# A lower bound that keeps the on-site repulsion, by freezing one spin at a time: the π electrons of the molecule O=C1CC(O)=N1

The molecule C₃H₃NO₂ (SMILES O=C1CC(O)=N1, with its heavy atoms numbered from the left). Bond lengths in Å: O1–C2 1.19; C4–N 1.30. We keep 6 electrons in 5 atom-centred combinations of RHF/6-31G orbitals, and freeze the other 38. They are 1 = p(O1), 2 = p(C2), 3 = p(C4), 4 = p(O5), 5 = p(N). Only the Coulomb integrals (pp|qq) are kept, and the mean field of the others is included in h.

H = Σ h_pq E_pq + ½ Σ (pq|rs) (E_pq E_rs − δ_qr E_ps), where E_pq = a†_p↑ a_q↑ + a†_p↓ a_q↓. It is defined by these rounded integrals, in units of 10 millihartree, with h_pq = h_qp and (pq|rs) = (qp|rs) = (rs|pq). Any others are zero.
h11 = −176, h22 = −173, h33 = −184, h44 = −210, h55 = −185, h12 = −18, h15 = 3, h23 = −1, h24 = 1, h25 = −13, h34 = −15, h35 = −17, h45 = 2
(11|11) = 82, (11|22) = 38, (11|33) = 17, (11|44) = 12, (11|55) = 21, (22|22) = 66, (22|33) = 25, (22|44) = 16, (22|55) = 33, (33|33) = 65, (33|44) = 35, (33|55) = 35, (44|44) = 80, (44|55) = 21, (55|55) = 71

Proved bounds are rounded outwards, gaps and percentages come from the printed bounds, and a number after “at most” is rounded up. Means, estimates and other approximate numbers below are rounded one at a time, so a list of them can miss its exact total in the last digit, and one that shows as zero may just be small.

The aim is to bound the lowest energy E of 6 electrons from below, by an argument whose matrices have only one row for each orbital. Write n1 = E_11, T12 = E_12 + E_21 and so on, and |A|² = A†A.

## A trial state

For an upper bound use a Gutzwiller state ψ. Start from the determinant with these molecular orbitals, given as unnormalized combinations of orbitals 1 to 5:
two electrons in each of (50, 23, −4, 0, −2), (−2, 13, 30, −1, 50) and (2, −2, 10, 50, −5)
Expand it in occupations of the original orbitals, and multiply each term by g_p for every doubly occupied p, with g = (0.5, 0.9, 0.8, 0.7, 0.65).
Summing exactly over its 100 determinants gives, for the occupations and the main hops,
⟨n1⟩ ≈ 1.30, ⟨n2⟩ ≈ 0.80, ⟨n3⟩ ≈ 0.79, ⟨n4⟩ ≈ 1.86, ⟨n5⟩ ≈ 1.25, ⟨T12⟩ ≈ 1.71, ⟨T25⟩ ≈ 0.63, ⟨T34⟩ ≈ 0.82, ⟨T35⟩ ≈ 1.64
The one-electron part of H has the mean −1215.855 and the repulsion 436.224, both rounded up, so E ≤ −779.63.

## Dropping the fluctuations

Measure the charges from round values near their means, δn = n − (1.3, 0.8, 0.8, 1.9, 1.2), and let W = ½ Σ (pp|qq) δn_p δn_q, summed over all p and q. Then
H − W = −633.01 − 18.4 n1 − 13.8 n2 − 13.9 n3 − 16.4 n4 − 13.7 n5 − 18 T12 + 3 T15 − T23 + T24 − 13 T25 − 15 T34 − 17 T35 + 2 T45
Call the matrix of this one-electron operator F. Its eigenvalues, rounded down and checked exactly, are −39.99, −32.81, −19.04, 2.16 and 13.45. The Coulomb matrix (pp|qq) is positive definite, so dropping W and filling the lowest levels gives Onsager's bound, E ≥ −633.01 − 2·39.99 − 2·32.81 − 2·19.04 = −816.69.

That is about 37.06 below the upper bound, and ⟨W⟩ in ψ accounts for 28.46 of it, because hopping keeps the charges fluctuating:
⟨δn1²⟩ ≈ 0.32, ⟨δn2²⟩ ≈ 0.35, ⟨δn3²⟩ ≈ 0.38, ⟨δn4²⟩ ≈ 0.13, ⟨δn5²⟩ ≈ 0.36

## How much on-site repulsion can be kept

The next argument can handle on-site terms ½ u_p δn_p², so take as much of them out of W as leaves the rest a sum of squares. Then Σ u_p c_p² can't exceed Σ (pp|qq) c_p c_q for any charges c that add up to zero. The tightest limits from moving one charge between two orbitals, along with the tightest for each orbital, are
u1 + u2 ≤ 72, u2 + u5 ≤ 71, u3 + u4 ≤ 75, u3 + u5 ≤ 66
W is smallest on a pattern of charges near c = (−1, 2, 2, −1, −2), which gives the limit u1 + 4 u2 + 4 u3 + u4 + 4 u5 ≤ 394.
Each unit of u_p gains about ½ ⟨δn_p²⟩, and the estimates here use unrounded values. Equal values can go up to about 27.9, for an estimated gain of 21.3. By this estimate, it is better to spend where the fluctuation is largest for its coefficient in these limits. Within the limits from every possible c, we maximize a weighted sum of the √(u_p + ū), where ū is the limit for equal values. We try weighting by the fluctuations, and then by how fast each u_p raises the next argument's bound, and keep the u with the higher bound. Tuning numerically gives
u = (52, 16, 20, 47, 35), with an estimated gain of 24.0.
With these values, the rest of W is smallest on a pattern of charges near c = (0, 1, 3, −2, −2), which gives the limit u2 + 9 u3 + 4 u4 + 4 u5 ≤ 537.
The δn add up to zero, so eliminate δn5 from W′ = W − ½ Σ u_p δn_p² and complete the square in each of the others in turn. The weights are about 12, 1.7, 2.3 and 1.0, all positive, so W′ ≥ 0, and dropping it leaves a Hubbard model.

## Freezing one spin at a time

Let z_p = n_p − 1 and s_pσ = 2 a†_pσ a_pσ − 1, which is ±1. Then ½ u_p z_p² = Δ_p (1 + s_p↑ s_p↓), with Δ = u/4. Following Langer and Mattis, give half of this interaction to each spin. The up electrons then move in a potential ±Δ_p that the down electrons set:
K↑ = Σ M_pq (a†_p↑ a_q↑ − ½ δ_pq), with M_pq = f_pq + δ_pq Δ_p s_p↓,
and likewise for K↓. Off the diagonal, f = F. On it, f_pp = F_pp − u_p z̄_p − μ − v_p, where z̄ = z − δn is roughly the mean of z, and μ is a chemical potential, which is tuned, and usually puts zero between the filled and empty eigenvalues of f, or near a half-filled one. The terms v_p z_p are held back to cancel ones that the squares will produce, so v is adjusted to match those, both before and after the squares are rounded. Take
Δ = (13, 4, 5, 11.75, 8.75)
z̄ = (0.3, −0.2, −0.2, 0.9, 0.2)
μ = −12
v = (−5.8, 1, 1.6, −9.6, −2)
Then f has the diagonal (−16.2, 0.4, 0.5, −37.1, −6.7). The constant gains tr F + Σ Δ + ½ Σ u z̄² + μ Σ z, and becomes −633.01 − 76.2 + 42.5 + 22.795 − 12 = −655.915. So
H ≥ K↑ + K↓ − 655.915 − 5.8 z1 + z2 + 1.6 z3 − 9.6 z4 − 2 z5

For two vectors χ and φ, let C = Σ χ_p a_p↑ and B = Σ (Mφ)_p a_p↑. The s_p↓ commute with every a_q↑, so B†B + BB† is just |Mφ|², and the terms with six fermion operators cancel between these two squares:
|wC + B|² + |wC† − B†|² = w² |χ|² + |Mφ|² + w ([C†, B] + [B†, C])
If the χ and φ run over dual bases, the commutators add up to 4K↑. Since s² = 1, |Mφ|² = φ·Qφ + 2 Σ Δ_p φ_p (fφ)_p s_p↓, where Q = f² + Δ². So, dividing by 4w and adding the two spins,
K↑ + K↓ ≥ −Σ (w |χ|² + φ·Qφ/w)/2 − Σ r_p z_p, with r_p = Δ_p Σ φ_p (fφ)_p/w,
where the unlabelled sums run over the basis, and each member has its own w > 0. Call the first sum the cost. The lower triangle of Q, rounded, is
1: 764
2: 245, 511
3: −33, 205, 540
4: −12, −48, 514, 1744
5: 165, 47, 88, 154, 592

## Choosing the basis

The simplest choice makes χ = φ each orbital in turn, with w = √Q_pp. The cost is then about 27.6 + 22.6 + 23.2 + 41.8 + 24.3 = 139.5, which would give about −795.4 if the terms in z still cancelled. That wastes the off-diagonal part of Q. Replacing the basis vector φ⁽ᵏ⁾ by φ⁽ᵏ⁾ − x φ⁽ʲ⁾, and χ⁽ʲ⁾ by χ⁽ʲ⁾ + x χ⁽ᵏ⁾, keeps the bases dual. To second order it is best at x = Q_jk/(w_j (w_j + w_k)), where it gains Q_jk²/(2 w_j w_k (w_j + w_k)). These are the pairs with a Q_jk that is not rounded to zero, or the twelve largest if there are more, worked out from the unrounded Q.

| j, k | x | estimated gain |
| --- | --- | --- |
| 1, 2 | 0.18 | 0.96 |
| 1, 3 | −0.02 | 0.02 |
| 1, 4 | −0.01 | 0.00 |
| 1, 5 | 0.11 | 0.39 |
| 2, 3 | 0.20 | 0.87 |
| 2, 4 | −0.03 | 0.02 |
| 2, 5 | 0.04 | 0.04 |
| 3, 4 | 0.34 | 2.09 |
| 3, 5 | 0.08 | 0.15 |
| 4, 5 | 0.06 | 0.18 |

No basis can bring the cost below the trace of √Q, which is about 133.9. That is reached when Σ w χχᵀ = √Q, so take the χ from completing squares in √Q, which to first order gives the x above. We choose the basis before the last adjustment of v, and so with a Q slightly different from the one shown. The dual vectors φ form a triangular matrix. Round it to one decimal, move entries below its diagonal by 0.1 where that lowers the cost, and drop those that gain almost nothing. The χ are then the exact duals of the φ, and are shown rounded. Each w is near √(φ·Qφ/|χ|²), and each cost (w |χ|² + φ·Qφ/w)/2 is rounded up.

| φ | χ | φ·Qφ | w | cost |
| --- | --- | --- | --- | --- |
| (1, 0, 0, 0, 0) | (1, 0.2, −0.04, 0.04, 0.096) | 764.4 | 27 | 28.37 |
| (−0.2, 1, 0, 0, 0) | (0, 1, 0.3, −0.05, 0.03) | 443.6 | 20 | 22.03 |
| (0.1, −0.3, 1, 0, 0) | (0, 0, 1, 0.5, 0.1) | 449.5 | 19 | 23.8 |
| (−0.1, 0.2, −0.5, 1, 0) | (0, 0, 0, 1, 0) | 1323 | 36 | 36.38 |
| (−0.1, 0, −0.1, 0, 1) | (0, 0, 0, 0, 1) | 554 | 24 | 23.55 |

They give r ≈ (−5.801, 1.060, 1.639, −9.596, −1.932). Since |z_p| ≤ 1, what is left of Σ (v_p − r_p) z_p is at least −0.18. Hence
E ≥ −655.915 − 28.37 − 22.03 − 23.8 − 36.38 − 23.55 − 0.18 = −790.225
which closes 71% of the gap between Onsager's bound and the upper bound.

## Where the slack is

The lower bound is at most 10.60 below the upper bound. Evaluating each nonnegative part in ψ shows where that slack lies.

| part | slack |
| --- | --- |
| W′, the repulsion that was dropped | 4.45 |
| the squares of the first row | 1.53 |
| the squares of the second row | 0.45 |
| the squares of the third row | 0.25 |
| the squares of the fourth row | 2.49 |
| the squares of the fifth row | 1.22 |
| rounding, and the leftover terms in z | 0.21 |

## Result

So, rounding outwards, −790.23 ≤ E ≤ −779.63 is proved for this Hamiltonian. The window is 10.60 wide (about 106 millihartree). Diagonalizing in floating point gives E ≈ −779.93, which isn't part of the proof.

# The same method for the π electrons of the molecule O=C1CC(O)=N1 with its C4–O5 bond stretched to 2.00 Å

The molecule C₃H₃NO₂ (SMILES O=C1CC(O)=N1, with its heavy atoms numbered from the left), with its C4–O5 bond stretched from 1.30 to 2.00 Å. Bond lengths in Å: O1–C2 1.19; C4–N 1.30. We keep 6 electrons in 5 atom-centred combinations of RHF/6-31G orbitals, and freeze the other 38. They are 1 = p(O1), 2 = p(C2), 3 = p(C4), 4 = p(O5), 5 = p(N). Only the Coulomb integrals (pp|qq) are kept, and the mean field of the others is included in h.

H = Σ h_pq E_pq + ½ Σ (pq|rs) (E_pq E_rs − δ_qr E_ps), where E_pq = a†_p↑ a_q↑ + a†_p↓ a_q↓. It is defined by these rounded integrals, in units of 10 millihartree, with h_pq = h_qp and (pq|rs) = (qp|rs) = (rs|pq). Any others are zero.
h11 = −173, h22 = −169, h33 = −165, h44 = −192, h55 = −176, h12 = −18, h15 = 3, h23 = −1, h25 = −13, h34 = −4, h35 = −16, h45 = 1
(11|11) = 83, (11|22) = 38, (11|33) = 16, (11|44) = 10, (11|55) = 21, (22|22) = 66, (22|33) = 25, (22|44) = 13, (22|55) = 33, (33|33) = 63, (33|44) = 25, (33|55) = 34, (44|44) = 78, (44|55) = 17, (55|55) = 73

The aim is to bound the lowest energy E of 6 electrons from below, by an argument whose matrices have only one row for each orbital.

## A trial state

For an upper bound use a Gutzwiller state ψ. Start from the determinant with these molecular orbitals, given as unnormalized combinations of orbitals 1 to 5:
two electrons in each of (20, 9, −2, 0, 0), (−1, 6, 19, 0, 20) and (0, 0, 1, 20, −1)
Expand it in occupations of the original orbitals, and multiply each term by g_p for every doubly occupied p, with g = (0.45, 0.9, 0.5, 0.95, 0.75).
Summing exactly over its 100 determinants gives, for the occupations and the main hops,
⟨n1⟩ ≈ 1.26, ⟨n2⟩ ≈ 0.81, ⟨n3⟩ ≈ 0.85, ⟨n4⟩ ≈ 1.99, ⟨n5⟩ ≈ 1.09, ⟨T12⟩ ≈ 1.70, ⟨T25⟩ ≈ 0.59, ⟨T35⟩ ≈ 1.70
The one-electron part of H has the mean −1136.22 and the repulsion 395.44, both rounded up, so E ≤ −740.78.

## Dropping the fluctuations

Measure the charges from round values near their means, δn = n − (1.3, 0.8, 0.8, 2, 1.1), and let W = ½ Σ (pp|qq) δn_p δn_q, summed over all p and q. Then
H − W = −596.93 − 20.3 n1 − 17.5 n2 − 17.9 n3 − 12.9 n4 − 17.3 n5 − 18 T12 + 3 T15 − T23 − 13 T25 − 4 T34 − 16 T35 + T45
Its eigenvalues, rounded down and checked exactly, are −41.89, −31.57, −14.27, −6.2 and 8. The Coulomb matrix (pp|qq) is positive definite, so dropping W and filling the lowest levels gives Onsager's bound, E ≥ −596.93 − 2·41.89 − 2·31.57 − 2·14.27 = −772.39.

That is about 31.61 below the upper bound, and ⟨W⟩ in ψ accounts for 22.74 of it, because hopping keeps the charges fluctuating:
⟨δn1²⟩ ≈ 0.30, ⟨δn2²⟩ ≈ 0.33, ⟨δn3²⟩ ≈ 0.29, ⟨δn4²⟩ ≈ 0.01, ⟨δn5²⟩ ≈ 0.31

## How much on-site repulsion can be kept

The next argument can handle on-site terms ½ u_p δn_p², so take as much of them out of W as leaves the rest a sum of squares. Then Σ u_p c_p² can't exceed Σ (pp|qq) c_p c_q for any charges c that add up to zero. The tightest limits from moving one charge between two orbitals, along with the tightest for each orbital, are
u1 + u2 ≤ 73, u2 + u3 ≤ 79, u2 + u5 ≤ 73, u3 + u4 ≤ 91, u3 + u5 ≤ 68
W is smallest on a pattern of charges near c = (−1, 2, 0, 0, −1), which gives the limit u1 + 4 u2 + u5 ≤ 178.
Equal values can go up to about 29.6, for an estimated gain of 18.4. Tuning numerically gives
u = (51, 19, 31, 31, 31), with an estimated gain of 20.2.
With these values, the rest of W is smallest on a pattern of charges near c = (−1, 1, 1, 0, −1), which gives the limit u1 + u2 + u3 + u5 ≤ 135.
The δn add up to zero, so eliminate δn5 from W′ = W − ½ Σ u_p δn_p² and complete the square in each of the others in turn. The weights are about 16, 0.94, 1.3 and 5.6, all positive, so W′ ≥ 0, and dropping it leaves a Hubbard model.

## Freezing one spin at a time

Take
Δ = (12.75, 4.75, 7.75, 7.75, 7.75)
z̄ = (0.3, −0.2, −0.2, 1, 0.1)
μ = −16
v = (−5.5, 1.1, 2, −7.2, −1.3)
Then f has the diagonal (−14.1, 1.2, 2.3, −20.7, −3.1). The constant gains tr F + Σ Δ + ½ Σ u z̄² + μ Σ z, and becomes −596.93 − 85.9 + 40.75 + 18.95 − 16 = −639.13. So
H ≥ K↑ + K↓ − 639.13 − 5.5 z1 + 1.1 z2 + 2 z3 − 7.2 z4 − 1.3 z5

The lower triangle of Q, rounded, is
1: 694
2: 193, 518
3: −30, 205, 338
4: 3, −9, 58, 506
5: 182, −13, 22, 40, 505

## Choosing the basis

The simplest choice makes χ = φ each orbital in turn, with w = √Q_pp. The cost is then about 26.4 + 22.8 + 18.4 + 22.5 + 22.5 = 112.6, which would give about −751.7 if the terms in z still cancelled. That wastes the off-diagonal part of Q. These are the pairs with a Q_jk that is not rounded to zero, or the twelve largest if there are more, worked out from the unrounded Q.

| j, k | x | estimated gain |
| --- | --- | --- |
| 1, 2 | 0.15 | 0.63 |
| 1, 3 | −0.03 | 0.02 |
| 1, 4 | 0.00 | 0.00 |
| 1, 5 | 0.14 | 0.58 |
| 2, 3 | 0.22 | 1.21 |
| 2, 4 | −0.01 | 0.00 |
| 2, 5 | −0.01 | 0.00 |
| 3, 4 | 0.08 | 0.10 |
| 3, 5 | 0.03 | 0.01 |
| 4, 5 | 0.04 | 0.04 |

No basis can bring the cost below the trace of √Q, which is about 109.3. That is reached when Σ w χχᵀ = √Q, so take the χ from completing squares in √Q, which to first order gives the x above.

| φ | χ | φ·Qφ | w | cost |
| --- | --- | --- | --- | --- |
| (1, 0, 0, 0, 0) | (1, 0.2, −0.04, −0.004, 0.176) | 694.4 | 25 | 27.3 |
| (−0.2, 1, 0, 0, 0) | (0, 1, 0.3, 0.03, −0.07) | 468.5 | 21 | 22.67 |
| (0.1, −0.3, 1, 0, 0) | (0, 0, 1, 0.1, 0.1) | 251.6 | 16 | 16.03 |
| (0, 0, −0.1, 1, 0) | (0, 0, 0, 1, 0) | 497.4 | 22 | 22.31 |
| (−0.2, 0.1, −0.1, 0, 1) | (0, 0, 0, 0, 1) | 448 | 21 | 21.17 |

They give r ≈ (−5.52, 1.16, 2.01, −7.15, −1.25). Since |z_p| ≤ 1, what is left of Σ (v_p − r_p) z_p is at least −0.19. Hence
E ≥ −639.13 − 27.3 − 22.67 − 16.03 − 22.31 − 21.17 − 0.19 = −748.8
which closes 75% of the gap between Onsager's bound and the upper bound.

## Where the slack is

The lower bound is at most 8.02 below the upper bound.

| part | slack |
| --- | --- |
| W′, the repulsion that was dropped | 2.51 |
| the squares of the first row | 1.26 |
| the squares of the second row | 0.68 |
| the squares of the third row | 0.29 |
| the squares of the fourth row | 2.13 |
| the squares of the fifth row | 0.95 |
| rounding, and the leftover terms in z | 0.18 |
| rounding of the total and of the rows above | 0.02 |

## Result

So −748.80 ≤ E ≤ −740.78 is proved for this Hamiltonian. The window is 8.02 wide (about 80 millihartree). Diagonalizing in floating point gives E ≈ −740.97, which isn't part of the proof.